The one-dimensional soft-Coulomb model of [H–Li–H–H]²⁺

Four electrons on a continuous line repel by w(r) = 1/√(r² + 2.25), in atomic units. Fixed nuclei of charges 1, 3, 1 and 1 at x = −3.25, −1.25, 0.25 and 3.25 attract each with v(x) = −1/√((x + 3.25)² + 2.25) − 3/√((x + 1.25)² + 2.25) − 1/√((x − 0.25)² + 2.25) − 1/√((x − 3.25)² + 2.25). E is the lowest singlet, and E′ the second singlet. Nuclear repulsion is not included.

Bounds, including those on v, orbital energies and Onsager's cost, are rounded outwards (lower ones down, upper ones up). Gaps and the percentage recovered come from the printed numbers.

Cutting the line at ±14 with Neumann conditions can only lower E, and v ≥ −0.454 outside. With one, two, three or four electrons out there, their repulsion dropped and the rest bounded as below, the energy is at least −6.299 − 0.454 = −6.753, −4.937 − 2 × 0.454 = −5.845, −2.737 − 3 × 0.454 = −4.099 or −4 × 0.454 = −1.816. So a lower bound for |x| < 14 holds on the whole line, up to −6.753.

At the nuclei, v(−3.25) = −2/3 − 3/√6.25 − 1/√14.5 − 1/√44.5 = −2.279, v(−1.25) = −1/√6.25 − 2 − 1/√4.5 − 1/√22.5 = −3.082, v(0.25) = −1/√14.5 − 3/√4.5 − 2/3 − 1/√11.25 = −2.642 and v(3.25) = −1/√44.5 − 3/√22.5 − 1/√11.25 − 2/3 = −1.747. Inside the cuts, orbitals 1 to 5 have energies of at least −2.737, −2.163, −1.769, −1.470, −1.190. Dropping w gives E ≥ −2 × 2.737 − 2 × 2.163 = −9.800.

Onsager: w is positive definite, so the four electrons with countercharges 0.9, 1.2, 1.1 and 0.6 at −3.25, −1.25, 0.25 and 3.25 have energy ≥ 0, self-terms included. In place of their repulsion, v becomes −0.1/√((x + 3.25)² + 2.25) − 1.8/√((x + 1.25)² + 2.25) + 0.1/√((x − 0.25)² + 2.25) − 0.4/√((x − 3.25)² + 2.25), at a cost of ½(4 + 0.9² + 1.2² + 1.1² + 0.6²)w(0) + 1.32w(1.5) + 1.08w(2) + 0.66w(3) + 0.99w(3.5) + 0.72w(4.5) + 0.54w(6.5) ≤ 4.351. The new levels inside the cuts give E ≥ −2 × 1.007 − 2 × 0.636 − 4.351 = −7.637, recovering 86% of w's effect (about 2.52).

A preliminary trial state gives E ≤ −7.28. Bazley's inequality w ≥ P[P(w + c)⁻¹P]⁻¹P − c holds for any projection P and shift c > 0. If P keeps the orbital products with energy under the cutoff −7.28 + 6c, all others stay at or above −7.28, and a finite matrix gives the bound. Projected singly, the pairs in the orbitals (1,1,2,2), even or odd under exchange, would trade means for harmonic means:
pair | number | ⟨w⟩ | 1/⟨1/(w + 0.02)⟩ − 0.02
(1,1) even | 1 | 0.547 | 0.520
(1,2) odd | 3 | 0.457 − 0.063 ≈ 0.394 | 0.366
(1,2) even | 1 | 0.457 + 0.063 ≈ 0.520 | 0.484
(2,2) even | 1 | 0.433 | 0.370
First order is about −9.800 + 0.547 + 3 × 0.394 + 0.520 + 0.433 ≈ −7.118. The cutoff −7.16 keeps 85 singlets and gives −7.290. The best trial state's main configurations in the first eight orbitals have these uncertified weights.
orbitals | energy | in that matrix's lowest state | in the best trial state
(1,1,2,2) | −2 × 2.737 − 2 × 2.163 = −9.800 | 0.6989 | 0.6951
(1,1,2,4) | −2 × 2.737 − 2.163 − 1.470 = −9.107 | 0.1819 | 0.1834
(1,1,2,3) | −2 × 2.737 − 2.163 − 1.769 = −9.406 | 0.0501 | 0.0504
(1,2,2,3) | −2.737 − 2 × 2.163 − 1.769 = −8.832 | 0.0349 | 0.0360
(1,1,3,3) | −2 × 2.737 − 2 × 1.769 = −9.012 | 0.0226 | 0.0226
(1,1,4,4) | −2 × 2.737 − 2 × 1.470 = −8.414 | 0.0035 | 0.0036
(1,1,3,5) | −2 × 2.737 − 1.769 − 1.190 = −8.433 | 0.0017 | 0.0017
all others | – | 0.0064 | 0.0072

Rayleigh–Ritz with walls at ±14 gives upper bounds, and gaps are relative to w's effect, 2.52.
c | cutoff | Neumann states | lower | upper | gap | time
0.02 | −7.16 | 85 | −7.2894 | −7.2838 | 0.22% | 0.21 s
0.15 | −6.38 | 234 | −7.2860 | −7.2842 | 0.071% | 0.47 s
0.3 | −5.48 | 622 | −7.28500 | −7.28440 | 0.024% | 1.0 s
So −7.28500 ≤ E ≤ −7.28440. The trial state has ⟨Σw⟩ ≈ 2.29 and largest natural occupations 1.995, 1.923, 0.074, 0.007, with 0.97, 1.33, 1.23 and 0.47 electrons nearest to x = −3.25, −1.25, 0.25 and 3.25.

The same method encloses the other state.
state | bound without w (inside the cuts) | main orbitals and weight | lower | upper | minus E
second singlet | −9.406 | (1,1,2,3), 47% | −7.02643 | −7.02581 | [0.25797, 0.25919]

Moving the four nuclei gives:
spacings | nuclear repulsion | that plus E | E′ − E
1, 0.5, 2 | 5.7245 | [−2.53984, −2.53900] | [0.40931, 0.41098]
1.5, 1, 2.5 | 4.7437 | [−3.02309, −3.02239] | [0.33386, 0.33526]
2, 1.5, 3 | 3.957331 | [−3.32767, −3.32706] | [0.25797, 0.25919]
2.5, 2, 3.5 | 3.3515 | [−3.4970, −3.4958] | [0.1930, 0.1953]
3.5, 3, 4.5 | 2.5253 | [−3.6073, −3.6059] | [0.1097, 0.1127]
The total falls at each step outwards.